A Bose mixture of 3 + 3 particles with masses 1 and 1

In the 3D continuum (ħ = 1), 3 bosons A of mass 1 and 3 bosons B of mass 1 attract through −g/r, with g = 1 for AA, 2 for BB and 3 for AB. Bound the lowest energy E at zero total momentum.

Final and intermediate bounds are rounded outwards (lower ones down, upper ones up). Gaps come from the printed bounds.

1. Sharing the kinetic energy. Give like pairs k = (pᵢ − pⱼ)/2, and unlike ones, with i in A, k = xpᵢ − ypⱼ, where x + y = 1. Each k is conjugate to its pair's separation, so if the kinetic energy is Σ ak², H is a sum of hydrogen atoms, each at least −g²/(4a). Let S and S′ be each species' sum of p², and ±Q its total momentum. Then Σ k² is (3S − Q²)/4 over AA, (3S′ − Q²)/4 over BB, and 3x²S + 3y²S′ + 2xyQ² over AB. Matching the kinetic energy fixes the three a. The best x below comes from a scan.
x = 1/2: (1/3)(3S − Q²)/4 + (1/3)(3S′ − Q²)/4 + (1/3)(3S/4 + 3S′/4 + Q²/2) = S/2 + S′/2,
so E ≥ −(3·1²/(1/3) + 3·2²/(1/3) + 9·3²/(1/3))/4 = −72.
x = 0.57: (1751/7500)(3S − Q²)/4 + (3151/7500)(3S′ − Q²)/4 + (1/3)(0.9747S + 0.5547S′ + 0.4902Q²) = S/2 + S′/2,
so E ≥ −(3·1²/(1751/7500) + 3·2²/(3151/7500) + 9·3²/(1/3))/4 ≥ −71.11.

2. Local energy. For ψ > 0, E is at least the least Hψ/ψ (Barta). Take a product of e^(−cr) over pairs, with c = μg and μ the reduced mass. Every 1/r cancels, each pair leaves −c²/(2μ), and each angle leaves −w cos θ, with w the product of the corner's two c over its mass. Maximize each triangle's three angles together. With unit vectors eᵢ along the opposite sides, taken round the triangle, Σ wᵢ cos θᵢ = w₁w₂w₃(Σ 1/wᵢ² − |Σ eᵢ/wᵢ|²)/2. Drop the square, unless one 1/w outweighs the other two: then the maximum is on a line, the two larger w less the smallest. Here c = 1/2 for AA, 1 for BB and 3/2 for AB, and the pairs leave −3·(1/4) − 3 − 9·(9/4) = −24.
One triangle AAA: w = 1/4, 1/4, 1/4 give at most 3·(1/4)/2 = 0.375
Nine triangles AAB: w = 3/4, 3/4, 9/4 give at most ((9/4)·(3/4)/(3/4) + (9/4)·(3/4)/(3/4) + (3/4)·(3/4)/(9/4))/2 = 2.375
Nine triangles ABB: w = 9/4, 3/2, 3/2 give at most ((9/4)·(3/2)/(3/2) + (9/4)·(3/2)/(3/2) + (3/2)·(3/2)/(9/4))/2 = 2.75
One triangle BBB: w = 1, 1, 1 give at most 3·1/2 = 1.5
So E ≥ −24 − 0.375 − 9·2.375 − 9·2.75 − 1.5 = −72.

3. Product states. Any state bounds E from above, by −V²/(4T) after the best dilation, where V is its attraction and T its kinetic energy less the centre of mass's. N particles of mass m add N(1/m − 1/6)⟨p²⟩/2 to T. Clouds from e^(−ar) and e^(−br) have ⟨1/r₁₂⟩ = ab(a² + 3ab + b²)/(a + b)³, which is 5a/8 at a = b. For e^(−ar²/2) and e^(−br²/2) it's 2√(ab/(π(a + b))). T is 5/4 of an A's ⟨p²⟩ plus 5/4 of a B's.
With A in e^(−r) and B in e^(−r), T = 5/4 + 5/4 = 5/2 and V = 3·5·1/8 + 6·5·1/8 + 27·5·1/8 = 22.5. So E ≤ −22.5²/(4·(5/2)) = −405/8 ≤ −50.62.
With A in e^(−7r²/2) and B in e^(−4r²), T = 1.5·((5/4)·7 + (5/4)·8) = 225/8 and V = (2/√π)(3·√(7/2) + 6·√4 + 27·√(56/15)) ≥ 78.739. So E ≤ −78.739²/(4·(225/8)) ≤ −55.10.

Result: −71.11 ≤ E ≤ −55.10. Relative to the trial state's total binding, 55.10, the gaps are 30.7% (shared kinetic energy at x = 1/2), 29.1% (shared kinetic energy at x = 0.57) and 30.7% (local energy). Alone, each species' energy is at least −N²(N − 1)mg²/16 (Hall–Post), or −9/8 − 9/2 in all, so mixing gains at least 49.47.

Second case. 3 bosons A of mass 1 and 3 bosons B of mass 1 attract through −g/r, with g = 3 for AA, 2 for BB and 1 for AB.

1. Sharing the kinetic energy.
x = 1/2: (1/3)(3S − Q²)/4 + (1/3)(3S′ − Q²)/4 + (1/3)(3S/4 + 3S′/4 + Q²/2) = S/2 + S′/2,
so E ≥ −(3·3²/(1/3) + 3·2²/(1/3) + 9·1²/(1/3))/4 = −36.
x = 0.46: (721/1875)(3S − Q²)/4 + (521/1875)(3S′ − Q²)/4 + (1/3)(0.6348S + 0.8748S′ + 0.4968Q²) = S/2 + S′/2,
so E ≥ −(3·3²/(721/1875) + 3·2²/(521/1875) + 9·1²/(1/3))/4 ≥ −35.11.

2. Local energy. Here c = 3/2 for AA, 1 for BB and 1/2 for AB, and the pairs leave −3·(9/4) − 3 − 9·(1/4) = −12.
One triangle AAA: w = 9/4, 9/4, 9/4 give at most 3·(9/4)/2 = 3.375
Nine triangles AAB: w = 3/4, 3/4, 1/4 give at most 3/4 + 3/4 − 1/4 = 1.25
Nine triangles ABB: w = 1/4, 1/2, 1/2 give at most 1/2 + 1/2 − 1/4 = 0.75
One triangle BBB: w = 1, 1, 1 give at most 3·1/2 = 1.5
So E ≥ −12 − 3.375 − 9·1.25 − 9·0.75 − 1.5 = −279/8 ≥ −34.88.

3. Product states. T is 5/4 of an A's ⟨p²⟩ plus 5/4 of a B's.
With A in e^(−7r) and B in e^(−6r), T = (5/4)·49 + (5/4)·36 = 425/4 and V = 9·5·7/8 + 6·5·6/8 + 9·7·6·(7² + 3·7·6 + 6²)/13³ ≥ 98.178. So E ≤ −98.178²/(4·(425/4)) ≤ −22.67.
With A in e^(−5r²/2) and B in e^(−2r²), T = 1.5·((5/4)·5 + (5/4)·4) = 135/8 and V = (2/√π)(9·√(5/2) + 6·√2 + 9·√(20/9)) ≥ 40.770. So E ≤ −40.770²/(4·(135/8)) ≤ −24.62.

Result: −34.88 ≤ E ≤ −24.62. Relative to the trial state's total binding, 24.62, the gaps are 46.2% (shared kinetic energy at x = 1/2), 42.6% (shared kinetic energy at x = 0.46) and 41.7% (local energy). Alone, each species' energy is at least −N²(N − 1)mg²/16 (Hall–Post), or −81/8 − 9/2 in all, so mixing gains at least 9.99.

Third case. 3 bosons A of mass 1 and 3 bosons B of mass 1 attract through −g/r, with g = 4 for AA, 1 for BB and 2 for AB.

1. Sharing the kinetic energy.
x = 1/2: (1/3)(3S − Q²)/4 + (1/3)(3S′ − Q²)/4 + (1/3)(3S/4 + 3S′/4 + Q²/2) = S/2 + S′/2,
so E ≥ −(3·4²/(1/3) + 3·1²/(1/3) + 9·2²/(1/3))/4 = −65.25.
x = 3/8: (23/48)(3S − Q²)/4 + (7/48)(3S′ − Q²)/4 + (1/3)(27S/64 + 75S′/64 + 15Q²/32) = S/2 + S′/2,
so E ≥ −(3·4²/(23/48) + 3·1²/(7/48) + 9·2²/(1/3))/4 = −9207/161 ≥ −57.19.

2. Local energy. Here c = 2 for AA, 1/2 for BB and 1 for AB, and the pairs leave −3·4 − 3·(1/4) − 9 = −87/4.
One triangle AAA: w = 4, 4, 4 give at most 3·4/2 = 6
Nine triangles AAB: w = 2, 2, 1 give at most 2 + 2 − 1 = 3
Nine triangles ABB: w = 1, 1/2, 1/2 give at most ((1/2)/(1/2) + (1/2)/(1/2) + (1/2)·(1/2))/2 = 1.125
One triangle BBB: w = 1/4, 1/4, 1/4 give at most 3·(1/4)/2 = 0.375
So E ≥ −87/4 − 6 − 9·3 − 9·1.125 − 0.375 = −65.25.

3. Product states. T is 5/4 of an A's ⟨p²⟩ plus 5/4 of a B's.
With A in e^(−5r) and B in e^(−4r), T = (5/4)·25 + (5/4)·16 = 205/4 and V = 12·5·5/8 + 3·5·4/8 + 18·5·4·(5² + 3·5·4 + 4²)/9³ ≥ 94.876. So E ≤ −94.876²/(4·(205/4)) ≤ −43.90.
With A in e^(−3r²/2) and B in e^(−r²), T = 1.5·((5/4)·3 + (5/4)·2) = 75/8 and V = (2/√π)(12·√(3/2) + 3·√1 + 18·√1.2) ≥ 42.218. So E ≤ −42.218²/(4·(75/8)) ≤ −47.52.

Result: −57.19 ≤ E ≤ −47.52. Relative to the trial state's total binding, 47.52, the gaps are 37.3% (shared kinetic energy at x = 1/2), 20.3% (shared kinetic energy at x = 3/8) and 37.3% (local energy). Alone, each species' energy is at least −N²(N − 1)mg²/16 (Hall–Post), or −18 − 9/8 in all, so mixing gains at least 28.39.